The transverse-field Ising model on an open chain of 7, at Γ = 2

With Pauli matrices on 7 sites, H = C − Γ Σ Xᵢ and C = Σ J ZᵢZⱼ over 6 bonds:
J = 2 on 1–2, 6–7
J = 1 on 3–4, 4–5
J = −1 on 2–3, 5–6
Bound the lowest energy E₀.

Bounds are rounded outwards (lower ones down, upper ones up), and the values g(b) are rounded down before they are summed. Errors come from the printed bounds.

C is least, −8, in 2 configurations, such as {2,3,5,6} down. So −8 − 7×2 = −22 ≤ E₀ ≤ −14, the energy with every X = 1. Give each site half of its bonds' energy, of size at most ½Σ|J|. Xᵢ anticommutes with that, so E₀ ≥ −5×√(2² + 1²) − 2×√(2² + 1.5²) ≥ −16.181.

No off-diagonal element is positive, so E₀ ≥ min Hψ/ψ over configurations, for any ψ > 0 (Barta). Take ψ = r^(C/2) with r = 0.79. If flipping site i raises C by 2bᵢ, then Hψ/ψ = Σ g(bᵢ) with g(b) = −b/2 − 2×0.79ᵇ, which is at least −2.487 at b = 3, −2.249 at 2, −2.08 at 1, −2 at 0, −2.032 at −1, −2.205 at −2, −2.557 at −3. The worst configuration at each value of C:
C | configurations | down spins of the worst | Hψ/ψ
−8 | 2 | {2,3,5,6} | 2g(3) + 5g(2) ≥ −16.219
−6 | 8 | {1,5,6} | 2g(3) + 3g(2) + 2g(0) ≥ −15.721
−4 | 16 | {1,4} | g(3) + 4g(2) + g(−1) + g(−2) ≥ −15.72
−2 | 24 | {2,3,5} | g(3) + 3g(2) + g(0) + g(−2) + g(−3) ≥ −15.996
0 | 28 | {1,4,5} | g(3) + 2g(2) + g(0) + 2g(−2) + g(−3) ≥ −15.952
2 | 24 | {2,3,4,5} | g(3) + g(2) + g(0) + 3g(−2) + g(−3) ≥ −15.908
4 | 16 | {3,5} | g(2) + 2g(0) + 2g(−2) + 2g(−3) ≥ −15.773
6 | 8 | {1,2,5} | 2g(0) + 3g(−2) + 2g(−3) ≥ −15.729
8 | 2 | {3,4,5} | 5g(−2) + 2g(−3) ≥ −16.139
So Barta's bound is E₀ ≥ −16.219.

The eigenvector certifies −15.47625 ≤ E₀ ≤ −15.47624. It has mean X ≈ 0.90, and weight ≈ 0.099 on the 2 minima of C. Optimized Barta and Rayleigh bounds, with sizes counted after symmetry, and errors from that upper end relative to the 1.47624 that it gains below −14:
  log ψ ∝ C (1 parameter): −16.195 (49%) and −15.454 (1.5%)
  a weight per bond (3 parameters): −16.175 (47%) and −15.456 (1.4%)
  + ZᵢZⱼ at distance 2 (6 parameters): −15.622 (9.9%) and −15.4750 (0.084%)
  + all ZᵢZⱼ (12 parameters): −15.503 (1.8%) and −15.47620 (<0.01%)
  + any function of each bᵢ (12 parameters): −15.503 (1.8%) and −15.47620 (<0.01%)
Minimizing ⟨H⟩ subject only to ⟨O†O⟩ ≥ 0 needs no enumeration. It gives −15.520 (3.0%; 40 moments) with O spanned by 1 and single Paulis, −15.520 (3.0%; 61 moments) with bond ZZ too and −15.47640 (0.011%; 243 moments) with all bond strings.

The two simple lower bounds at other fields, each retuned:
Γ | anticommutation ≥ | r | Barta ≥ | E₀ ≤
0.25 | −8.20 | 0.4 | −8.24 | −8.09
1 | −10.68 | 0.656 | −10.72 | −9.87
3 | −22.52 | 0.85 | −22.54 | −21.99
10 | −70.48 | 0.9514 | −70.49 | −70.29